Entropy of a five-state model with exclusions on the square lattice

Each site of the infinite square lattice is in one of the states a, b, c, d, e. Nearest neighbours must form one of the pairs aa, ab, bc, bd, cd, ce, in either order. All allowed configurations have weight 1. Bound κ = lim Z^(1/N), where Z sums these weights on a rectangle of N sites with free boundaries. The entropy per site is ln κ.

Bounds are rounded outwards (lower ones down, upper ones up), and the gaps between them come from the printed numbers.

Let λₙ and μₙ be the growth factors of Z per row on an open strip and on a cylinder, with rows of n sites. Building Z column by column instead uses a matrix S that is symmetric, because the weights are mirror symmetric. Rayleigh's principle for S, with half of a strip as trial vector, gives κ^(n−m) ≥ λₙ/λₘ for odd m < n, and tr Sⁿ gives κⁿ ≤ μₙ for even n (Calkin–Wilf).

Each growth factor is the top eigenvalue of a transfer matrix T. Rows equivalent under spatial symmetry form one class. Entry (i, j) sums the weights of all rows of class j that can follow one of class i. Rows that are forbidden, or that nothing can follow, are left out.

Strip of 1, on a, b, c, d, e: T = [1 1 0 0 0; 1 0 1 1 0; 0 1 0 1 1; 0 1 1 0 0; 0 0 1 0 0] maps (38, 53, 48, 42, 20) to (91, 128, 115, 101, 48), so 91/38 ≤ λ₁ ≤ 128/53. Numerically, λ₁ ≈ 2.4039.
Strip of 2, on aa, ab, bc, bd, cd, ce: T = [1 2 0 0 0 0; 1 1 1 1 0 0; 0 1 1 1 1 1; 0 1 1 1 1 0; 0 0 1 1 1 1; 0 0 1 0 1 1] has the characteristic factor x⁴ − 6x³ + 7x² + 4x − 1, so λ₂ ≈ 4.0344. Closing it changes nothing, so μ₂ = λ₂.
Cylinder of 3, on aaa, aab, bcd: T = [1 3 0; 1 2 0; 0 0 2] has the characteristic factor x² − 3x − 1, so μ₃ = (3 + √13)/2 ≈ 3.3028.
Cylinder of 4, on aaaa, aaab, abab, abcb, abdb, bcbc, bcbd, bcdc, bcec, bdbd, bdcd, cdcd, cdce, cece: T = [1 4 2 0 0 0 0 0 0 0 0 0 0 0; 1 3 1 1 1 0 0 0 0 0 0 0 0 0; 1 2 1 2 2 1 2 0 0 1 0 0 0 0; 0 1 1 2 2 1 2 1 1 1 0 0 0 0; 0 1 1 2 2 1 2 0 0 1 1 0 0 0; 0 0 1 2 2 1 2 2 2 1 0 1 2 1; 0 0 1 2 2 1 2 1 1 1 1 0 0 0; 0 0 0 1 0 1 1 2 2 0 1 1 2 1; 0 0 0 1 0 1 1 2 2 0 0 1 2 1; 0 0 1 2 2 1 2 0 0 1 2 1 0 0; 0 0 0 0 1 0 1 1 0 1 2 1 1 0; 0 0 0 0 0 1 0 2 2 1 2 1 2 1; 0 0 0 0 0 1 0 2 2 0 1 1 2 1; 0 0 0 0 0 1 0 2 2 0 0 1 2 1] maps (12, 14, 34, 39, 34, 55, 39, 38, 36, 38, 23, 36, 31, 29) to (136, 161, 391, 439, 388, 626, 448, 431, 408, 433, 262, 414, 353, 330), so 439/39 ≤ μ₄ ≤ 414/36. Numerically, μ₄ ≈ 11.388.

Each eigenvalue lies between a Rayleigh quotient and the largest ratio (Tv)ᵢ/vᵢ of a positive vector (Collatz–Wielandt), and what follows uses those enclosures unrounded, or the exact values. The table takes the best m, and gives the least gap so far in ln κ over the entropy, Δ ≈ 0.59 per site. The time at n = 5 includes finding μ₅.
n | m | κ ≥ | κ ≤ | gap/Δ | time
2 | 1 | 1.6782 | 2.0086 | 30% | <0.01 s
3 | 1 | 1.7103 | – | 27% | <0.01 s
4 | 3 | 1.7712 | 1.8371 | 6.2% | 0.01 s
5 | 3 | 1.7785 | – | 5.5% | 0.04 s
6 | 5 | 1.7940 | 1.8136 | 1.8% | 0.4 s
7 | 5 | 1.7964 | – | 1.6% | 0.6 s
8 | 7 | 1.8014 | 1.8080 | 0.62% | 14 s

Parity matters here: μ₃^(1/3) = 1.489 is below κ. The trial vector may also weight the states a, b, c, d, e along each side of the strip: (1, 50, 1, 1, 26) lifts √(λ₃/λ₁) from 1.7103 to 1.7644, and (1, 50, 1, 1, 50) lifts √(λ₅/λ₃) from 1.7785 to 1.7992.

Altogether 0.5885 ≤ ln κ ≤ 0.5923. With activities exp(∓0.2) for state a, μ₈ gives κ ≤ 1.7874 and κ ≤ 1.8649. By convexity, with κ ≥ 1.8014, its share ρ of the sites obeys 0.03 ≤ ρ ≤ 0.18.